Slowest relaxation of a stirred mixture of 3 species

N particles react by
A + B ⇌ A + C, k = 2 forward, 2 back
A + C ⇌ B + C, k = 1 forward, 3 back
A + C ⇌ 2C, k = 2 forward, 6 back
2B ⇌ 2C, k = 2 forward, 2 back
at rates k·nn′/N, or k·n(n − 1)/N for like reactants. Bound the master equation's least nonzero decay rate Δ, over all compositions, as N → ∞.

All bounds are rounded outwards (lower ones down, upper ones up). The percentage width comes from the printed bounds.

Write dp/dt = −Hp/N. Detailed balance holds at A:B:C = 3:1:1, so H is similar to a sum of positive terms hᵢⱼ, one for each pair of particles. Two particles: H = [[2,−2,0,0,0], [−2,5,0,−3,−12], [0,0,4,0,−4], [0,−1,0,3,0], [0,−2,−4,0,16]] on AB,AC,BB,BC,CC; and H = 0 on any other pair. So a pair term has norm at most 18.863.

Upper bounds. The fractions obey a′ = −3ac + 3bc + 6c², b′ = −2ab + 3ac − 4b² − 3bc + 4c², c′ = 2ab + 4b² − 10c². Near an equilibrium, linear observables are eigenfunctions up to an error of order 1/√N, so each nonzero eigenvalue x of the linearized dynamics is at least Δ. Among the species present, its matrix is minus the Jacobian. For absent species it is instead minus the rate matrix of one such particle in that background, which counts as lost when a reaction leaves two of them. For example, by composition A:B:C,
1:0:0 has [[0,0,0], [0,2,−2], [0,−2,5]], x(x − 1)(x − 6) = 0, so Δ ≤ 1.
3:1:1 has [[3,−3,−6], [−1,17,−14], [−2,−14,20]]/5, x(5x² − 40x + 48) = 0, so Δ ≤ (20 − 4√10)/5 ≤ 1.471.

Lower bounds. H² sums products of pair terms that coincide (≥ 0), share one particle (T) or are disjoint (R ≥ 0). If T + tR ≥ κH for n particles and some fixed t, averaging over the n-subsets of N particles gives T + tR(n − 3)/(N − 3) ≥ κH(N − 2)/(n − 2). For large N the left side is at most H², so Δ ≥ κ/(n − 2). For n = 3, κ is the least generalized eigenvalue away from the zero mode. On the class of connected states on which H acts:
AAB,AAC,ABB,ABC,ACC,BBB,BBC,BCC,CCC: H = [[4,−4,0,0,0,0,0,0,0], [−4,10,0,−3,−12,0,0,0,0], [0,0,8,−2,−4,0,0,0,0], [0,−2,−4,10,−4,0,−6,−12,0], [0,−4,−4,−2,26,0,0,−6,−36], [0,0,0,0,0,12,0,−4,0], [0,0,0,−1,0,0,10,0,−12], [0,0,0,−2,−2,−12,0,22,0], [0,0,0,0,−4,0,−4,0,48]], T = [[16,−28,0,6,24,0,0,0,0], [−28,58,12,−12,−168,0,18,108,432], [0,4,40,−14,−48,0,0,24,144], [4,−8,−28,76,−64,0,−72,−120,144], [8,−56,−48,−32,496,72,108,−216,−1908], [0,0,0,0,8,96,0,−56,0], [0,2,0,−12,36,0,98,0,−456], [0,12,8,−20,−72,−168,0,248,36], [0,16,16,8,−212,0,−152,12,1608]], κ = −1.290
That proves nothing.

Lower bounds on Δ as n grows. Knabe's version uses only the n-particle gap ε and the pair term's norm, and the other columns are κ/(n − 2):
n | largest matrix | gap ε of H ≥ | Knabe (ε − 18.863)/(n − 2) | t = 0 | t = 1 | t = 100 | seconds
3 | 9 | 3.339 | none | fails (≈ −1.3) | fails (≈ −1.3) | fails (≈ −1.3) | 0.01
4 | 14 | 3.994 | none | fails (≈ −1.0) | fails (≈ −0.96) | fails (≈ −0.69) | 0.01
5 | 20 | 4.565 | none | fails (≈ −0.83) | fails (≈ −0.74) | fails (≈ −0.34) | 0.01
7 | 35 | 5.675 | none | fails (≈ −0.60) | fails (≈ −0.44) | 0.176 | 0.02
10 | 65 | 7.556 | none | fails (≈ −0.40) | fails (≈ −0.15) | 0.649 | 0.03
15 | 135 | 11.58 | none | fails (≈ −0.23) | 0.181 | 0.939 | 0.1
25 | 350 | 21.86 | 0.130 | fails (≈ −0.073) | 0.591 | 0.9914 | 0.7

So 0.9914 ≤ Δ ≤ 1, a width of 0.86% of the upper bound. A worst state (uncertified) at n = 25, t = 100 has mean composition 96:3:1%, against 100:0:0% for the best equilibrium above.